When does a Dirac level dive? Critical couplings of a Coulomb field with a conical cap

In the continuum in three dimensions (ħ = c = 1, unit mass), the radial Dirac equations are G′ + κG/r = (1 + E − V)F and F′ − κF/r = (1 − E + V)G. Here V = −ζf, with f = (2 − r/0.3)/0.3 for r < 0.3 and 1/r beyond. For κ = −1, 1 and −2, bound the ζ at which the lowest level reaches the lower continuum, E = −1. Errors are relative to that ζ.

Bounds are rounded outwards (lower ones down, upper ones up). Errors come from the printed numbers.

At E = −1, eliminating F leaves the form ∫[(G′ + κG/r)²/(ζf) + (2 − ζf)G²] dr, which is positive until the level dives. Completing the square with any y(r) gives ζ ≥ inf L, where L = (2 + y′ − 2κy/r)/((1 + y²)f). Setting the form to zero for a trial G, with averages in G², gives ζ ≤ (1 + √(1 + PK))/P, with P = ⟨f⟩ and K = ⟨(G′/G + κ/r)²/f⟩. From a simple start, and with coefficients from convex optimization, each step adds the term that does best and can be rounded and proved in interval arithmetic, with near ties going to the shorter formula. A few of the others, picked by rank, are compared with it, using unrounded and uncertified optima. The tables give L at a few radii, the lower bound's error, and the time to round and prove it. Errors are measured from the middle of a validated node count's interval.

Take κ = −1.
1. With y = 0.8, L = (2 + 1.6/r)/(1.64f) ≥ 1.31, tightest at r ≈ 0.26.
2. Adding r/√(0.25 + r²) removes 91% of the error. That gain would be 97% as large with r/(1 + r²) and 56% with r/(0.2 + r). With y = 0.00005 + 1.53r/√(0.25 + r²), y′ + 2y/r = 0.0001/r + 3.06(3 + 8r²)/(1 + 4r²)^(3/2) and L ≥ 1.689, tightest at r ≈ 0.0024, 0.27 and 0.67.
3. Adding r/(0.04 + r²) removes 33% of the error. That gain would be 95% as large with r/√(0.04 + r²) and 67% with r/(0.01 + r). With y = 0.04 + 1.52r/√(0.25 + r²) − 0.026r/(0.04 + r²), y′ + 2y/r = 0.08/r + 3.04(3 + 8r²)/(1 + 4r²)^(3/2) − 0.65(3 + 25r²)/(1 + 25r²)² and L ≥ 1.702, tightest at r ≈ 0.25 and 0.71.
A node count gives 1.7284 < ζ < 1.7285.
step | L(0.06) | L(0.16) | L(0.31) | L(0.61) | L(1) | error | time
1 | 2.91 | 1.50 | 1.35 | 1.72 | 2.20 | 24% | 10 ms
2 | 1.786 | 1.760 | 1.706 | 1.692 | 1.744 | 2.3% | 90 ms
3 | 1.717 | 1.720 | 1.730 | 1.709 | 1.746 | 1.5% | 0.1 s
G = r e^(−3.8r) has P ≈ 3.07026 and K = ⟨3.8²/f⟩ ≈ 5.89265, so ζ ≤ 1.749 (1.2%). G = r² e^(−8.2√r) has P ≈ 3.06537 and K = ⟨(1/r − 4.1/√r)²/f⟩ ≈ 5.81776, so ζ ≤ 1.742 (0.78%).

Take κ = 1.
1. With y = −0.8, L = (2 + 1.6/r)/(1.64f) ≥ 1.31, tightest at r ≈ 0.26.
2. Adding r/(0.05 + r) removes 92% of the error. That gain would be 99.9% as large with 1/(0.01 + r). With y = −7.3 + 7.77r/(0.05 + r), y′ − 2y/r = 14.6/r − 155.4(1 + 40r)/(1 + 20r)² and L ≥ 1.971, tightest at r ≈ 0.21 and 0.65.
3. Adding e^(−5r) removes 45% of the error. That gain would be 68% as large with r e^(−10r). With y = −11 + 11.723r/(0.05 + r) + 1.49e^(−5r), y′ − 2y/r = 22/r − 234.46(1 + 40r)/(1 + 20r)² − 1.49(2/r + 5)e^(−5r) and L ≥ 1.996, tightest at r ≈ 0.27 and 0.64.
A node count gives 2.02668 < ζ < 2.02669.
step | L(0.05) | L(0.14) | L(0.28) | L(0.55) | L(1) | error | time
1 | 3.39 | 1.60 | 1.32 | 1.65 | 2.20 | 35% | 10 ms
2 | 2.293 | 1.982 | 1.991 | 1.986 | 2.131 | 2.7% | 80 ms
3 | 2.081 | 2.032 | 1.998 | 2.001 | 2.069 | 1.5% | 0.2 s
G = r² e^(−5.1r) has P ≈ 2.42495 and K = ⟨(3/r − 5.1)²/f⟩ ≈ 6.23373, so ζ ≤ 2.068 (2.0%). G = r³ e^(−9.8√r) has P ≈ 2.32214 and K = ⟨(4/r − 4.9/√r)²/f⟩ ≈ 5.55670, so ζ ≤ 2.0364 (0.48%).

Take κ = −2.
1. With y = 0.9, L = (2 + 3.6/r)/(1.81f) ≥ 2.3, tightest at r ≈ 0.28.
2. Adding r/√(0.25 + r²) removes 89% of the error. That gain would be 98% as large with r/(0.01 + r²). With y = 0.0002 + 1.54r/√(0.25 + r²), y′ + 4y/r = 0.0008/r + 3.08(5 + 16r²)/(1 + 4r²)^(3/2) and L ≥ 2.652, tightest at r ≈ 0.0054, 0.26 and 0.76.
3. Adding r e^(−10r) removes 33% of the error. That gain would be 64% as large with r/(0.01 + r²). With y = 0.3 + 1.114r/√(0.25 + r²) − 5.8r e^(−10r), y′ + 4y/r = 1.2/r + 2.228(5 + 16r²)/(1 + 4r²)^(3/2) + (58r − 29)e^(−10r) and L ≥ 2.667, tightest at r ≈ 0.27 and 0.63.
A node count gives 2.6975 < ζ < 2.6976.
step | L(0.1) | L(0.21) | L(0.35) | L(0.61) | L(1) | error | time
1 | 3.78 | 2.44 | 2.38 | 2.66 | 3.09 | 15% | 10 ms
2 | 2.803 | 2.685 | 2.711 | 2.672 | 2.687 | 1.7% | 80 ms
3 | 2.685 | 2.692 | 2.707 | 2.669 | 2.756 | 1.1% | 0.1 s
G = r² e^(−6.3r) has P ≈ 2.89261 and K = ⟨6.3²/f⟩ ≈ 16.0358, so ζ ≤ 2.726 (1.1%). G = r^(7/2) e^(−13√r) has P ≈ 2.92677 and K = ⟨(1.5/r − 6.5/√r)²/f⟩ ≈ 16.0460, so ζ ≤ 2.708 (0.39%).

The local and trial bounds alone prove that κ = −1 dives before κ = 1, and prove that κ = 1 dives before κ = −2.